A particle in a polyiamond of 29 triangles

·· ▼A ▲B ▼C ▲D ▼E ·· ·· ··
·· ▲F ▼G ▲H ▼I ▲J ·· ·· ··
▲K ▼L ▲M ▼N ▲O ▼P ▲Q ▼R ▲S
▼T ▲U ▼V ▲W ▼X ▲Y ▼Z ·· ··
·· ·· ·· ▼a ·· ▼b ▲c ·· ··

These equilateral triangles of side 1 are joined along their common edges. Bound the lowest eigenvalue λ₁ of the continuum −∇² with hard walls. Where is the particle?

Bounds are rounded outwards (lower ones down, upper ones up), and the tabulated levels μ are rounded down. Gaps come from the printed bounds.

The area is 29√3/4, so Faber–Krahn gives λ₁ ≥ 1.446. Along the three lattice directions, chord lengths ℓ are at most (5, 5, 4) in N; (5, 5, 3) in O; (5, 4, 3) in B, G, H, L, M, P, Q, X and Y. Each chord costs at least π²/ℓ², |∇ψ|² is 2/3 of the three squared derivatives' sum, and no triangle, listed or not, has a smaller Σ1/ℓ² than the first, so λ₁ ≥ (2π²/3)(1/25 + 1/25 + 1/16) ≥ 0.9376.

Crouzeix–Raviart functions are linear on each triangle and match only at edge midpoints. Their lowest level μ obeys μu = 16u − 4s, where s sums u over the other edges of an edge's two triangles. By Collatz–Wielandt, the largest s/u for any positive u on the 34 inner edges bounds μ from below:

edge | u | s | s/u ≤
AB | 19 | 24 + 42 = 66 | 3.474
BC | 24 | 19 + 42 + 24 = 85 | 3.542
BG | 42 | 19 + 24 + 41 + 66 = 150 | 3.572
CD | 24 | 24 + 19 + 43 = 86 | 3.584
DE | 19 | 24 + 43 = 67 | 3.527
DI | 43 | 24 + 19 + 67 + 44 = 154 | 3.582
FG | 41 | 42 + 38 + 66 = 146 | 3.561
FL | 38 | 41 + 32 + 63 = 136 | 3.579
GH | 66 | 42 + 41 + 67 + 87 = 237 | 3.591
HI | 67 | 43 + 66 + 87 + 44 = 240 | 3.583
HN | 87 | 66 + 67 + 87 + 92 = 312 | 3.587
IJ | 44 | 43 + 67 + 47 = 157 | 3.569
JP | 47 | 44 + 75 + 49 = 168 | 3.575
KL | 32 | 38 + 14 + 63 = 115 | 3.594
KT | 14 | 32 + 16 = 48 | 3.429
LM | 63 | 38 + 32 + 87 + 69 = 226 | 3.588
MN | 87 | 87 + 63 + 69 + 92 = 311 | 3.575
MV | 69 | 63 + 87 + 40 + 58 = 248 | 3.595
NO | 92 | 87 + 87 + 75 + 81 = 330 | 3.587
OP | 75 | 47 + 92 + 81 + 49 = 269 | 3.587
OX | 81 | 92 + 75 + 64 + 57 = 288 | 3.556
PQ | 49 | 47 + 75 + 24 + 30 = 176 | 3.592
QR | 24 | 49 + 30 + 7 = 86 | 3.584
QZ | 30 | 49 + 24 + 32 = 105 | 3.500
RS | 7 | 24 | 3.429
TU | 16 | 14 + 40 = 54 | 3.375
UV | 40 | 69 + 16 + 58 = 143 | 3.575
VW | 58 | 69 + 40 + 64 + 34 = 207 | 3.569
WX | 64 | 81 + 58 + 34 + 57 = 230 | 3.594
Wa | 34 | 58 + 64 = 122 | 3.589
XY | 57 | 81 + 64 + 32 + 27 = 204 | 3.579
YZ | 32 | 30 + 57 + 27 = 114 | 3.563
Yb | 27 | 57 + 32 + 8 = 97 | 3.593
bc | 8 | 27 | 3.375

So μ ≥ 16 − 4×248/69 = 112/69, from MV. Liu's bound 1/λ₁ ≤ 1/μ + (0.1893h)² allows for what such functions miss on triangles of side h. With h = 1 it gives λ₁ ≥ 1.533. From above, take a continuous piecewise linear ψ with these values on the lattice with h = 1/2, where dots lie on the wall:

     ·   ·   ·   ·   ·   ·   ·
       ·   2   5   5   3   ·
         ·   8  11   8   ·
       ·   9  15  15   9   ·
     ·   9  17  20  17  10   ·   ·   ·
   ·   7  15  20  20  16   8   3   1   ·
 ·   4  10  15  17  16  11   5   ·   ·   ·
   ·   4   8  10  11   9   5   ·
     ·   ·   ·   4   ·   3   ·
               ·   ·   ·   1   ·
                 ·       ·   ·   ·

With Σψ² = 4952 and Σψψ′ = 13033 over neighbouring pairs, λ₁ ≤ 32(14856 − 13033)/(14856 + 13033) ≤ 2.092. On finer meshes, the same two methods give:

h | edges | μ | lower | upper | gap/upper | time
1/2 | 155 | 1.8499 | 1.819 | 2.081 | 13% | 10 ms
1/4 | 658 | 1.9092 | 1.901 | 1.988 | 4.4% | 30 ms
1/8 | 2708 | 1.9307 | 1.928 | 1.959 | 1.6% | 70 ms
1/16 | 10984 | 1.9386 | 1.938 | 1.950 | 0.62% | 0.7 s (also bounding λ₂ to λ₅)

Given λ₂ ≥ 4.35 from the last mesh, Lehmann–Goerisch with 2821 quartic functions narrows this to 1.943495 ≤ λ₁ ≤ 1.943534.

From the largest down, the probabilities in the best trial state, and in brackets those of the Crouzeix–Raviart eigenvector at h = 1 (both uncertified), are N 15.2% (13.7%), O 12.2% (11.9%), H 11.0% (9.6%), M 10.9% (9.5%), X 6.5% (8.0%), P 5.7% (5.9%), V 5.4% (5.6%), I 5.2% (4.8%), G 5.0% (4.5%), L 4.5% (3.7%), W 3.7% (5.0%), J 2.4% (2.4%) and the other 17 together 12.3% (15.4%).